Ten spin-½ bosons on Haldane's sphere at 2l = 8 with Coulomb repulsion, total spin 1

N = 10 spin-½ bosons share the 9 orbitals of one Landau level on a sphere, a finite shell with l = 4. That is the value 2l = N − 2 of the Moore–Read ν = 1 state. With n_m the number of pairs of angular momentum 2l − m (spin triplets for even m, singlets otherwise), and Haldane's pseudopotentials V_m as coefficients,
H = 0.9872 n₀ + 0.5085 n₁ + 0.3937 n₂ + 0.3394 n₃ + 0.308 n₄ + 0.2883 n₅ + 0.2757 n₆ + 0.2682 n₇ + 0.2647 n₈.
These are the rounded values for 1/r (in units of e²/εℓ) in the n = 0 Landau level, with r the chord in magnetic lengths ℓ and radius √4. There is no neutralizing background. Bound the lowest energy E with total spin S = 1.

Bounds are rounded outwards (lower ones down, upper ones up), and the certificate's constant down. Gaps come from the printed numbers, and the shares of the excess are rounded to sum to 100%.

The 9 numbers n_m ≥ 0 sum to 45, of which S(S + 1)/2 + 3N(N − 2)/8 = 31 are triplets. Spread evenly over the pair states they give 23.64, the mean energy of all 424,710 states with S = S_z = 1. The best S = 1 vector in 59,761 occupation states (5 s) gives E ≤ 19.28. Gaps to the upper bound are given as shares of the 4.36 gained below that mean.

Minimizing ⟨H⟩ over mean n_m, under conditions that every state obeys, bounds E from below. The rank-k density multipole has the square G_k = 10 + 2 Σ R_k(m) n_m ≥ 0, where the 6j symbol in R_k(m) = 9(−1)^m{4 4 8−m; 4 4 k} makes it a polynomial in x = (8 − m)(9 − m)/40 − 1: R₁ = x, R₂ = (120 x² + 3 x − 40)/77. The spin density gives G′_k = 30 + 2 (Σ_triplet − 3 Σ_singlet) R_k n_m ≥ 0.
With G₁ alone, the minimum 16.48 has n₂ = 280/11, n₃ = 14 and n₄ = 61/11, where R₁ ≈ 0.050, −0.250, −0.500 and G₁ = 0.
With G₁ and G₂ alone, the minimum 17.56 has n₁ ≈ 10.40, n₂ = 433/18, n₇ ≈ 3.60 and n₈ = 125/18, where R₂ ≈ −0.255, −0.514, 0.850, 1.000 and G₁ = G₂ = 0.
With G₁, …, G₃ alone, the minimum 18.36 has n₀ ≈ 1.58, n₁ = 14, n₂ ≈ 10.40, n₄ ≈ 10.79 and n₆ = 74/9, where R₃ ≈ 0.255, −0.509, −0.155, 0.474, −0.217 and G₁ = G₂ = G₃ = 0.
With G₁, …, G₄ alone, the minimum 18.37 has n₀ ≈ 1.60, n₁ = 14, n₂ ≈ 10.27, n₄ = 370/33, n₆ ≈ 7.55 and n₈ = 10/27, where R₄ ≈ 0.098, −0.392, 0.360, −0.233, −0.149, 1.000 and G₁ = G₂ = G₃ = G₄ = 0.
Each row gives the bound, and the multipole that its minimum violates most (relative to its constant term), both from unrounded n_m.
conditions | E ≥ | gap | worst multipole | time
G_k, k ≤ 1 | 16.48 | 64% | G₂ = −30 | <1 ms
G_k, k ≤ 2 | 17.56 | 39% | G₃ = −27 | <1 ms
G_k, k ≤ 3 | 18.36 | 21% | G′₁ = −25 | 1 ms
G_k, k ≤ 4 | 18.37 | 21% | G′₁ = −25 | 1 ms
all G_k, G′_k | 18.52 | 17% | all ≥ 0 | 4 ms
Onsager's choice, subtracting the potential's own multipole expansion, gives 18.25 (gap 24%).

A rounded certificate for the full linear program subtracts
0.201 G₁ + 0.12 G₂ + 0.044 G₃ + 0.006 G′₁ + 0.041 (triplets − 31)
from H, leaving the constant −2.5590 and pair energies ≥ 0.4679. So E ≥ 45·0.4679 − 2.5590 ≥ 18.49. The best trial state's excess of 0.79 over that sits, by unrounded values, in G₃ (34%), G₂ (33%), G′₁ (15%) and n₃ (12%), with the other 6% in smaller terms. The unrounded certificate, which isn't printed, proves the stronger 18.52.

In all, 18.52 ≤ E ≤ 19.28, with the lower bound from the unrounded certificate.

The mean n_m at each optimum, and the structure factor from all the unrounded n_m (uncertified):
m | x | spread evenly | linear program | best trial
0 | 0.80 | 11.71 | 2.23 | 4.26
1 | 0.40 | 5.83 | 11.18 | 8.18
2 | 0.05 | 8.96 | 14.16 | 12.63
3 | −0.25 | 4.28 | 0 | 2.39
4 | −0.50 | 6.20 | 6.92 | 8.69
5 | −0.70 | 2.72 | 2.82 | 2.56
6 | −0.85 | 3.44 | 7.69 | 4.49
7 | −0.95 | 1.17 | 0 | 0.87
8 | −1.00 | 0.69 | 0 | 0.93
G_k/10 for k = 1, …, 8, linear program: 0, 0, 0, 0.37, 2.24, 1.27, 1.78, 1.79.
Best trial: 0.00, 0.21, 0.59, 0.98, 1.47, 1.67, 1.56, 1.54.

The same conditions, spin by spin:
S | E ≥ | E ≤
0 | 18.48 | 19.36
1 | 18.52 | 19.28
2 | 18.60 | 19.45
3 | 18.73 | 19.44
4 | 18.92 | 19.81
5 | 19.23 | 19.85
No spin is excluded for the ground state. A Zeeman term −B S_z forces S = 5 when B > 0.93.